Error bounds on the π population of C8 in 2-cyanonaphthalene

2-Cyanonaphthalene, C₁₁H₇N, has the SMILES N#Cc1ccc2ccccc2c1, whose order numbers its heavy atoms. It is held planar, with these (y, z) in Å: N1 (−0.68, 4.76), C2 (−0.39, 3.64), C3 (−0.02, 2.25), C4 (1.36, 1.89), C5 (1.72, 0.56), C6 (0.74, −0.47), C7 (1.08, −1.85), C8 (0.10, −2.81), C9 (−1.27, −2.45), C10 (−1.64, −1.13), C11 (−0.65, −0.10), C12 (−1.00, 1.27). Hydrogens lie on the outer bisectors, with C–H = 1.09 Å. Ĥ is the Coulomb Hamiltonian of 8 of its 12 valence π electrons (72 electrons in all are frozen) in 8 orbitals: π₃² π₄² π₅² π₆² of Hartree–Fock (RHF) in 6-31G, and the lowest 4 of the 6 virtual π combinations closest to the STO-3G space. Its rounded integrals define a finite-basis problem, not the continuum one. Energies are in mEh, with totals counted from E(RHF) = −474.908 Eh. The Fock levels are π₃ −449 (19% on N1), π₄ −405, π₅ −338, π₆ −308 (18% each on C10 and C7), π₇ 131 (22% on C12), π₈ 171 (26% on C4), π₉ 261 and π₁₀ 304 (20% on C5). Percentages are uncertified weights of orbitals on atoms and, below, of vectors in excitations i → a of the RHF determinant (only the largest are listed).

ψ is the lowest of 1764 ¹A′ states (in Cs), and A is the π population of C8, the number of electrons in its atomic orbital. Operators are projected on these states. Atomic orbitals are the valence STO-3G functions, projected on all valence π orbitals, inactive ones included, and Löwdin-orthogonalized. Enclose ⟨A⟩ in ψ from the means E, a and standard deviations σ, Δ of Ĥ, A in trial states φ: Ritz vectors in the Hartree–Fock determinant's Krylov spaces. A sharp floor under the second level may be used. Bounds are rounded outwards. Widths are taken from the printed bounds; other table entries, intermediate steps and diagnostics use unrounded values.

As an exception, ratios quoted in the text come from the printed numbers. Bounds on sin θ and the margin after ± are rounded up, and the worst-case cos θ down.

The one-electron matrix of A has the rounded eigenvalues 0 (×7), 0.732, and the frozen electrons add 0.221. Filling the unrounded ones from either end with 4 pairs gives A₋ = 0.22 ≤ A ≤ A₊ = 1.69. Shell by shell, RHF gives 0.2212 (frozen electrons) + 2×0.1200 (π₃) + 2×0.0529 (π₄) + 2×0.1239 (π₅) + 2×0.0822 (π₆) ≈ 0.979. The determinant's Δ² = 2×0.124² (π₅ → π₉) + 2×0.124² (π₅ → π₇) + 2×0.122² (π₃ → π₉) + 2×0.122² (π₃ → π₇) + 2×0.101² (π₆ → π₉) + 2×0.101² (π₆ → π₇) + … ≈ 0.517², and its σ² = 215² is 11% π₅ π₆ → π₇ π₈, 9.4% π₄ π₆ → π₇ π₉ and 6.1% π₄ π₅ → π₈ π₉. The second ¹A′ level (37% π₅ → π₇), rounded down, is β = 190. A verified Cholesky factorization of Ĥ − β plus a rank-one term proves that only ψ lies below it (this step needs the whole matrix, and is not timed below).

Write ψ = φ cos θ + χ sin θ, with χ ⊥ φ. Any admixture of levels above β adds to the spread of φ's energy, so (Temple, Eckart) tan θ ≤ σ/(β − E), which for Krylov 2 is 89.48/(190 + 55.3): at worst, sin θ = 0.343 and cos θ = 0.9393. If B ⪰ 0 has mean b in φ, Cauchy–Schwarz gives ⟨B⟩ ≥ ⟨ψ|B|φ⟩²/b ≥ (b cos θ − Δ sin θ)²/b for a positive bracket (Weinhold). Here a = 0.979 and Δ = 0.4776. For B = A − 0.22 the bracket is 0.759×0.9393 − 0.4776×0.343 = 0.549, so ⟨A⟩ ≥ 0.22 + 0.549²/0.759 ≈ 0.61. For B = 1.69 − A the bracket is 0.711×0.9393 − 0.4776×0.343 = 0.504, so ⟨A⟩ ≤ 1.69 − 0.504²/0.711 ≈ 1.34. Without Δ, the bound a ± (A₊ − A₋) sin θ = 0.979 ± 0.504 is 1.4 times as wide.

The same steps for each trial state, with the milliseconds taken to find it, give:
φ | dimension | ms | E | σ | a | Δ | sin θ ≤ | lower | upper
RHF | 1 | <0.1 | 0.0 | 215 | 0.979 | 0.517 | 0.750 | 0.23 | A₊
Krylov 2 | 2 | 4 | −55.3 | 89.5 | 0.979 | 0.478 | 0.343 | 0.61 | 1.34
Krylov 4 | 4 | 7 | −63.7 | 23.3 | 0.981 | 0.463 | 0.0915 | 0.89 | 1.07
Krylov 6 | 6 | 11 | −64.2 | 6.39 | 0.982 | 0.462 | 0.0252 | 0.958 | 1.006
Krylov 8 | 8 | 14 | −64.2 | 1.87 | 0.983 | 0.462 | 0.00736 | 0.975 | 0.990
Krylov 12 | 12 | 20 | −64.3 | 0.181 | 0.9833 | 0.462 | 0.000714 | 0.9826 | 0.9840
Krylov 16 | 16 | 27 | −64.3 | 0.0183 | 0.98334 | 0.462 | 7.20×10⁻⁵ | 0.98327 | 0.98341

The RHF value, 0.979227, is first excluded by Krylov 12, and Krylov 16 proves that correlation in this space raises ⟨A⟩ by 0.00404 to 0.00419. The width at Krylov 16 is 3.4% of 0.00411, the distance from RHF's 0.97923 to the uncertified true 0.98334.

Diagonalization (uncertified) gives E₀ = −64.25 and ⟨A⟩ = 0.983335, and locates the slack. For some of the trial states, the table compares the bound on sin θ that an exact E₀ would allow with the true value, and then shows what the error χ is made of and how much it changes ⟨A⟩:
φ | E − E₀ | Eckart's √((E − E₀)/(β − E₀)) | true sin θ | χ | cosine of χ and (A − a)φ | linear term, sin 2θ ⟨χ, Aφ⟩ | ⟨A⟩ − a
Krylov 2 | 9.0 | 0.19 | 0.12 | 73% doubles | 0.040 | 0.0045 | 0.0044
Krylov 4 | 0.50 | 0.045 | 0.029 | 71% doubles | 0.10 | 0.0027 | 0.0026
Krylov 6 | 0.042 | 0.013 | 0.0088 | 51% doubles | 0.16 | 0.0013 | 0.0013
Krylov 8 | 0.0037 | 0.0039 | 0.0027 | 65% singles | 0.21 | 0.00053 | 0.00053
Krylov 12 | 4.0×10⁻⁵ | 0.00040 | 0.00030 | 60% singles | 0.18 | 5.0×10⁻⁵ | 5.0×10⁻⁵

At Krylov 4, the bound on sin θ is 3.2 times the truth: it allows for an error only 254 above E₀, while the root-mean-square excitation is 811. For Krylov 4, (A − a)φ is 93% singles and χ mainly doubles, and taking the two as parallel overstates the linear term 10-fold.

With Krylov 16's sin θ ≤ 7.20×10⁻⁵, the same quantity at some other places is bounded too:
place | range | RHF | a | Δ | lower | upper
N1 | [0.5, 1.67] | 1.1035 | 1.09827 | 0.374 | 1.09821 | 1.09833
C2 | [0.686, 1.437] | 0.9411 | 0.945462 | 0.235 | 0.945428 | 0.945497
C3 | [0.488, 1.465] | 1.0659 | 1.056435 | 0.303 | 1.056391 | 1.056479
C4 | [0.19, 1.77] | 0.9886 | 0.99056 | 0.485 | 0.99048 | 0.99063
C5 | [0.16, 1.84] | 1.0013 | 0.99768 | 0.512 | 0.99761 | 0.99776
C6 | [0.39, 1.62] | 0.9667 | 0.97331 | 0.391 | 0.97325 | 0.97337
C7 | [0.25, 1.7] | 1.0086 | 1.00459 | 0.445 | 1.00452 | 1.00466

This proves the order C2 < C6 < C8 < C4 < C5 < C7 < C3 < N1.